A moment bootstrap for the pair-hopping model on the simple cubic lattice at n = 1

Spin-½ electrons move on an infinite three-dimensional lattice. The bond vectors, in the lattice basis, are (1,0,0), (0,1,0), (0,0,1). Each site has six bonds.

  H = Σ_bonds [−t T_ij − W P_ij],

with T_ij = Σ_σ (c†_iσ c_jσ + h.c.), q_i = n_i − 1 and P_ij = c†_i↑ c†_i↓ c_j↓ c_j↑ + h.c. Here t = 1 and W = 1. There is n = 1 electron per site, and e is the ground-state energy per site. Which families of operators raise the lower bound on e most?

Bounds on e are rounded outwards (lower ones down, upper ones up). Gaps and percentages come from the rounded bounds.

For any operators O_a, the matrix ⟨O_a† O_b⟩ is positive semidefinite. The expectation values (moments) of a ground state averaged over the symmetries of H, particle–hole included, obey this. So the least energy of all symmetric moments that do, and that have the given density, is a lower bound, which a sum of squares certifies. Sites are named by position, so 100 is the site at (1,0,0). The equation of motion
  [c↑(111), H] = −[c↑(011) + c↑(101) + c↑(110) + c↑(112) + c↑(121) + c↑(211)] − c†↓(111) [c↓(011) c↑(011) + c↓(101) c↑(101) + c↓(110) c↑(110) + c↓(112) c↑(112) + c↓(121) c↑(121) + c↓(211) c↑(211)]
suggests which O to try.

Positive density matrices on single bonds, kept throughout, give e ≥ −7.6847. At that optimum the amplitudes g = ⟨c†_i↑ c_j↑⟩ around a site have Σg² = 6 × 0.4851² ≈ 1.412, above Pauli's limit ⟨n↑⟩(1 − ⟨n↑⟩) = 0.500 × 0.500 ≈ 0.250. Operators are taken from windows: those of radius 0 to 2, counted in bonds, around the sites 000 001 hold 2, 12 and 38 sites. Taking as O every c_i and c†_i in the largest window gives −5.1303. That optimum has Σg² = 6 × 0.1866² ≈ 0.209. The site is empty, spin up, spin down or doubly occupied with probabilities 0.482, 0.018, 0.018 and 0.482, for which Cauchy–Schwarz allows 0.018(√0.482 + √0.482)² ≈ 0.035, so no state has these moments. Adding b_iσ = (2n_i,−σ − 1)c_iσ gives −4.2293. With windows of radius 0, 1 and 2 this bound is −7.6847, −4.3723 and −4.2293.

Upper bounds come from trial states. Uncorrelated sites, filled at random, have energy 0. A BCS state (on-site pair amplitudes up to 0.36) gives e ≤ −2.4322. Separate rods holding 2/3 of the bonds, in matrix-product states of bond dimension 50, give e ≤ −1.8791. A gap is the distance from a lower bound to −2.4322, relative to the energy 2.4322 gained over the uncorrelated sites.

Each round now tries every remaining family and keeps the best. One-site operators fill the window of radius 2, and the others that of radius 1, which has 15 bonds. Here a pair i, j is a bond; l is two bonds from i; S is the spin. Adjoints and all spin components are included. The 4-site ρ is the density matrix of the sites 000 001 010 011. A ground state also has ⟨[H, O]⟩ = 0, which is tried for number-conserving O of low degree whose equation needs no new moments. Each entry is the rise of the rounded lower bound, in percent of the distance 1.7971 from −4.2293 to the upper bound, and 0 stands for anything under 0.05.
family | new moments at first | round 1 | round 2 | round 3 | round 4 | round 5 | round 6
{n_i, n_i², S_i, c†_i c_j} | 87 | 18.2 | 7.1 | 2.6 | 0.3 | 0.3 | kept
{c_i c_i, c_i c_j} | 32 | 22.7 | 2.6 | 1.5 | 0 | 0.1 | 0.1
q_i c_j | 39 | 24.2 | 10.1 | 7.3 | kept | kept | kept
S_i c_j | 50 | 7.0 | 4.8 | 1.0 | 0.6 | kept | kept
c†_i c_j c_j | 39 | 37.5 | 29.7 | kept | kept | kept | kept
S_i S_j | 24 | 0 | 0 | 0 | 0 | 0 | 0
c†_i c_l | 103 | 0 | 0 | 0 | 0 | 0 | 0.2
c_i c_l | 57 | 0 | 0 | 0 | 0 | 0 | 0
S_i c_l | 183 | 0.1 | 0.2 | 0.5 | 0.1 | 0.2 | 0.1
4-site ρ | 96 | 39.9 | kept | kept | kept | kept | kept
⟨[H, O]⟩ = 0 | 0 | no equations | no equations | no equations | no equations | 0.1 | 0.1
Most of what {c_i c_i, c_i c_j} offered in round 1 is also supplied by 4-site ρ.

In the ladder each row adds to those above it. The last columns are some uncertified means at one optimum. Sums and limits use their unrounded values.
added | moments | largest matrix | seconds for this solve alone | lower bound | gap | T_ij | P_ij | S_i·S_j | Σg² | its Cauchy–Schwarz limit
bonds only | 7 | 4 | <0.1 | −7.6847 | 216% | 1.940 | 0.621 | −0.284 | 1.412 | 0.235
c_i | 15 | 38 | <0.1 | −5.1303 | 111% | 0.746 | 0.964 | −0.027 | 0.209 | 0.035
b_i | 29 | 76 | <0.1 | −4.2293 | 74% | 0.618 | 0.792 | −0.066 | 0.143 | 0.165
4-site ρ | 125 | 76 | 0.2 | −3.5124 | 44% | 0.663 | 0.508 | −0.077 | 0.165 | 0.193
c†_i c_j c_j | 159 | 106 | 0.2 | −2.9795 | 23% | 0.555 | 0.438 | −0.051 | 0.116 | 0.167
q_i c_j | 205 | 136 | 0.5 | −2.8479 | 17% | 0.602 | 0.347 | −0.075 | 0.136 | 0.194
S_i c_j | 273 | 166 | 1 | −2.8371 | 17% | 0.600 | 0.346 | −0.029 | 0.135 | 0.194
{n_i, n_i², S_i, c†_i c_j} | 345 | 166 | 1 | −2.8319 | 16% | 0.602 | 0.342 | −0.029 | 0.136 | 0.194
c†_i c_l | 472 | 167 | 2 | −2.8279 | 16% | 0.603 | 0.339 | −0.030 | 0.137 | 0.196
all the others at once | 795 | 226 | 5 | −2.8104 | 16% | 0.582 | 0.355 | −0.027 | 0.127 | 0.186
A spin with six neighbours has Σ_j S_i·S_j ≥ −2. In the row 'c_i', a site holds a spin with probability 0.036, which allows −0.072, yet the sum is −0.162. The later rows respect this to 0.01.

From the bound −2.8279 after round 6, leaving out c†_i c_j c_j costs 0.3586; c_i costs 0.1438; 4-site ρ costs 0.0347; q_i c_j costs 0.0182; b_i costs 0.0143; {n_i, n_i², S_i, c†_i c_j} costs 0.0091; S_i c_j costs 0.0065; c†_i c_l costs 0.0040.

The gap 0.3782 of the best bound splits among the terms of H by the difference of their uncertified means:
term | coefficient per site | mean in the bound | in the best trial state | part of the gap
T_ij | −3 | 0.582 | 0.518 | 0.192
P_ij | −3 | 0.355 | 0.293 | 0.186

Result: −2.8104 ≤ e ≤ −2.4322, a gap of 16%.